Bounds on Li₂H₂⁶⁺ (line, R = 0.8 bohr) carried over from other molecules

Two electrons move in the continuum around fixed nuclei: H(1), Li(1), Li(2) and H(2) lie on a line in that order, with spacing R, where R = 0.8. In atomic units Ĥ = h₁ + h₂ + 1/r₁₂, with h = −∇²/2 − 1/r_H(1) − 3/r_Li(1) − 3/r_Li(2) − 1/r_H(2). Energies omit the nuclear repulsion, 2·3/0.8 + 9/0.8 + 2·3/1.6 + 1/2.4 ≈ 22.917. The point group is D∞h, of whose rotations about the z axis only multiples of 45° are used to sort the states. How well do certified results for other charges and sizes bound the energy E of its lowest singlet and triplet, with no new integral?

Bounds are rounded outwards (lower ones down, upper ones up), with L/κ and its weighted sum rounded down. Percentages come from the printed numbers.

Let another molecule have the certified lower bound L, and fit on some of these centres when enlarged κ times. Scaling gives κT − ΣZ/r + 1/r₁₂ ≥ L/κ with its charges Z, where T is the kinetic energy. Averaging over equivalent placings shares those charges out. From a library of solved molecules of comparable charge and size, a linear program picks some, with weights w that use no more repulsion than Ĥ has (Σw ≤ 1), and leave a share t = 1 − Σwκ ≥ 0 of T. If charges totalling z are still missing, they and tT are bounded like a hydrogenic atom, which costs z²/t for singlets and 5z²/(8t) for triplets. Then E is at least Σ wL/κ less that cost. Each row names a molecule, its charges and the centres that it is put on, and κ is the first two centres' distance here over that in the molecule (rounded up if irrational).

singlets of diatomics | L | κ | Z at H(1) | Z at Li(1) | L/κ | w
Li₂⁴⁺ (3, 3) on Li(1), Li(2) | −13.512 | 0.8/1.25 = 0.64 | 0 | 3 | −21.113 | 10/49
Be₂⁶⁺ (4, 4) on Li(1), Li(2) | −26.344 | 0.8/0.8 = 1 | 0 | 4 | −26.344 | 17/49
Be₂⁶⁺ (4, 4) on H(1), Li(2) | −20.757 | 1.6/1.5 = 16/15 | 2 | 2 | −19.460 | 12/49
B₂⁸⁺ (5, 5) on H(1), Li(2) | −32.327 | 1.6/1.25 = 1.28 | 2.5 | 2.5 | −25.256 | 10/49
weighted sum |  | 1 | 1 | 3 | −23.3686 | 1

No charge is missing, so E ≥ −23.3686.

singlets of up to three centres | L | κ | Z at H(1) | Z at Li(1) | L/κ | w
LiHe₂⁵⁺ (3, 2, 2) on Li(1), Li(2), H(2) | −14.212 | 0.8/1 = 0.8 | 1 | 2.5 | −17.765 | 0.6
BeLiHe⁷⁺ (4, 3, 2) on Li(1), Li(2), H(2) | −25.173 | 0.8/0.8 = 1 | 1 | 3.5 | −25.173 | 0.2
Be₂H⁷⁺ (4, 4, 1) on Li(1), Li(2), H(2) | −35.635 | 0.8/0.5 = 1.6 | 0.5 | 4 | −22.272 | 0.1
Be₂Li⁹⁺ (4, 4, 3) on Li(1), Li(2), H(2) | −42.187 | 0.8/0.5 = 1.6 | 1.5 | 4 | −26.367 | 0.1
weighted sum |  | 1 | 1 | 3 | −20.5575 | 1

No charge is missing, so E ≥ −20.5575.

singlets of up to four centres | L | κ | Z at H(1) | Z at Li(1) | L/κ | w
Li₄¹⁰⁺ (3, 3, 3, 3) on H(1), Li(1), Li(2), H(2) | −27.660 | 0.8/0.8 = 1 | 3 | 3 | −27.660 | 1/3
Li₂⁴⁺ (3, 3) on Li(1), Li(2) | −16.541 | 0.8/0.8 = 1 | 0 | 3 | −16.541 | 2/3
weighted sum |  | 1 | 1 | 3 | −20.2474 | 1

No charge is missing, so E ≥ −20.2474. From above, the library's best singlet trial function for this shape, that of LiHe₂H⁶⁺ (2, 2, 3, 1) on H(1), Li(1), Li(2), H(2), with κ = 1, has T ≤ 7.731, 1/r₁₂ ≤ 1.486 and Σ1/r ≥ 1.717 at H(1), 3.494 at Li(1), 4.900 at Li(2) and 1.989 at H(2), so E ≤ 7.731 + (1.486 − 1.717 − 3·3.494 − 3·4.900 − 1.989) ≤ −19.671.

triplets of diatomics | L | κ | Z at H(1) | Z at Li(1) | L/κ | w
LiHe³⁺ (3, 2) on Li(1), H(2) | −8.111 | 1.6/2.5 = 0.64 | 1 | 1.5 | −12.674 | 5/14
Be₂⁶⁺ (4, 4) on Li(1), Li(2) | −24.146 | 0.8/0.8 = 1 | 0 | 4 | −24.146 | 3/7
NC¹¹⁺ (7, 6) on Li(1), H(2) | −54.574 | 1.6/1 = 1.6 | 3 | 3.5 | −34.109 | 3/14
weighted sum |  | 1 | 1 | 3 | −22.1838 | 1

No charge is missing, so E ≥ −22.1838.

triplets of up to three centres | L | κ | Z at H(1) | Z at Li(1) | L/κ | w
He₂H³⁺ (2, 2, 1) on Li(1), Li(2), H(2) | −7.321 | 0.8/1.25 = 0.64 | 0.5 | 2 | −11.440 | 0.3125
Li₂He⁶⁺ (3, 3, 2) on Li(1), Li(2), H(2) | −16.731 | 0.8/1 = 0.8 | 1 | 3 | −20.914 | 0.375
Be₂Li⁹⁺ (4, 4, 3) on Li(1), Li(2), H(2) | −37.064 | 0.8/0.5 = 1.6 | 1.5 | 4 | −23.165 | 0.3125
weighted sum |  | 1 | 1 | 3 | −18.6569 | 1

No charge is missing, so E ≥ −18.6569.

triplets of up to four centres | L | κ | Z at H(1) | Z at Li(1) | L/κ | w
Li₄¹⁰⁺ (3, 3, 3, 3) on H(1), Li(1), Li(2), H(2) | −26.486 | 0.8/0.8 = 1 | 3 | 3 | −26.486 | 1/3
Li₂⁴⁺ (3, 3) on Li(1), Li(2) | −14.232 | 0.8/0.8 = 1 | 0 | 3 | −14.232 | 2/3
weighted sum |  | 1 | 1 | 3 | −18.3167 | 1

No charge is missing, so E ≥ −18.3167. From above, the library's best triplet trial function for this shape, that of LiHeH₂⁵⁺ (1, 3, 2, 1) on H(1), Li(1), Li(2), H(2), with κ = 1, has T ≤ 8.509, 1/r₁₂ ≤ 0.927 and Σ1/r ≥ 2.004 at H(1), 4.199 at Li(1), 3.499 at Li(2) and 1.956 at H(2), so E ≤ 8.509 + (0.927 − 2.004 − 3·4.199 − 3·3.499 − 1.956) ≤ −17.618.

Solving this system directly shows the losses. In brackets is each bound's distance from the direct upper bound, relative to the ionization energy (the ion's ground energy, from a separate trial function, less this level's upper bound: −10.896 + 20.110 = 9.214 for ¹Σg⁺, −10.896 + 18.055 = 7.159 for ³Σu⁺):

spin | direct enclosure | direct, without electron repulsion | carried lower bounds | carried upper bound
singlet | [−20.11040862, −20.11040417] | −21.794 (18%) | −23.3686 (35%), −20.5575 (4.9%), −20.2474 (1.5%) | −19.671 (4.8%)
triplet | [−18.05532785, −18.05531820] | −19.115 (15%) | −22.1838 (58%), −18.6569 (8.4%), −18.3167 (3.7%) | −17.618 (6.1%)

The carried bounds alone put the triplet at least 1.3543 above the singlet.